Proving the ground-state spin of a pentagonal pyramid as a hopping varies

The six sites have one orbital each, and the 10 bonds are 1–2–3–4–5–6, 1–5, 1–6, 2–6, 3–6 and 4–6. The Hamiltonian is H = −t Σ hᵢⱼ + U Σ nᵢ↑nᵢ↓, where hᵢⱼ = Σσ (c†ᵢσ cⱼσ + h.c.) hops along a bond. Here t = 1 and U = 4, so energies are in units of t.

Let H(λ) be this Hamiltonian with the hopping on 1–2, 1–5, 2–3, 3–4 and 4–5 multiplied by λ. E(S) is the finite model's lowest energy with six electrons and total spin S. Which spin is lowest at each point of 0.2 ≤ λ ≤ 0.8?

Lower bounds are rounded down, intervals where the spin is proved are rounded inwards, and those that contain a crossing outwards. Percentages come from the printed intervals.

Values on a grid prove nothing in between, but each E is a minimum of functions linear in λ, and so is concave. It therefore lies above the chord through any two lower bounds, between their points, and below the straight line ⟨H(λ)⟩ of any one trial state, whose slope is that state's hopping energy on the scaled bonds per unit λ. The lower bounds below come from verified Cholesky factorizations (the numbers of multiplets are 175 for S = 0 and 35 for S = 2; 0.2 s in all), and the lines from the lowest state at each point, rounded upwards.

λ | E(0) ≥ | line above E(0) | E(2) ≥ | line above E(2) | other spins ≥
0.2 | −1.9157 | −1.6275 − 1.44λ | −2.3624 | −2.3473 − 0.075λ | −2.1336
0.4 | −2.3211 | −1.3017 − 2.5481λ | −2.3849 | −2.3245 − 0.1508λ | −2.2981
0.425 | −2.3862 | −1.2557 − 2.6595λ | −2.3888 | −2.3205 − 0.1604λ | −2.3258
0.8 | −3.6249 | −0.5771 − 3.8096λ | −2.4764 | −2.2299 − 0.3079λ | −2.8995

The lines above E(2) from λ = 0.2 and 0.4 meet at λ ≈ 0.3008, at a height of −2.3699. The nearest rival chord, under the other spins, is at −2.2165 there and clears both ends too, so S = 2 on that whole interval. The points were chosen one at a time, each near the middle of a long stretch that was still open. Using every interval's chords and the lines from its two ends, they decide this much:

point added | proved | share of the range left open
0.2 and 0.8 | S = 2 on (0.2, 0.361); S = 0 on (0.514, 0.8) | 26%
0.4 | S = 2 on (0.2, 0.42); S = 0 on (0.428, 0.8) | 1.3%
0.425 | S = 2 on (0.2, 0.42578); S = 0 on (0.42616, 0.8) | 0.063%

The quintet and the singlet cross somewhere in 0.42578 ≤ λ ≤ 0.42616. At λ = 0.425 their lines' slopes are −0.1604 and −2.6595, so raising λ favours the singlet.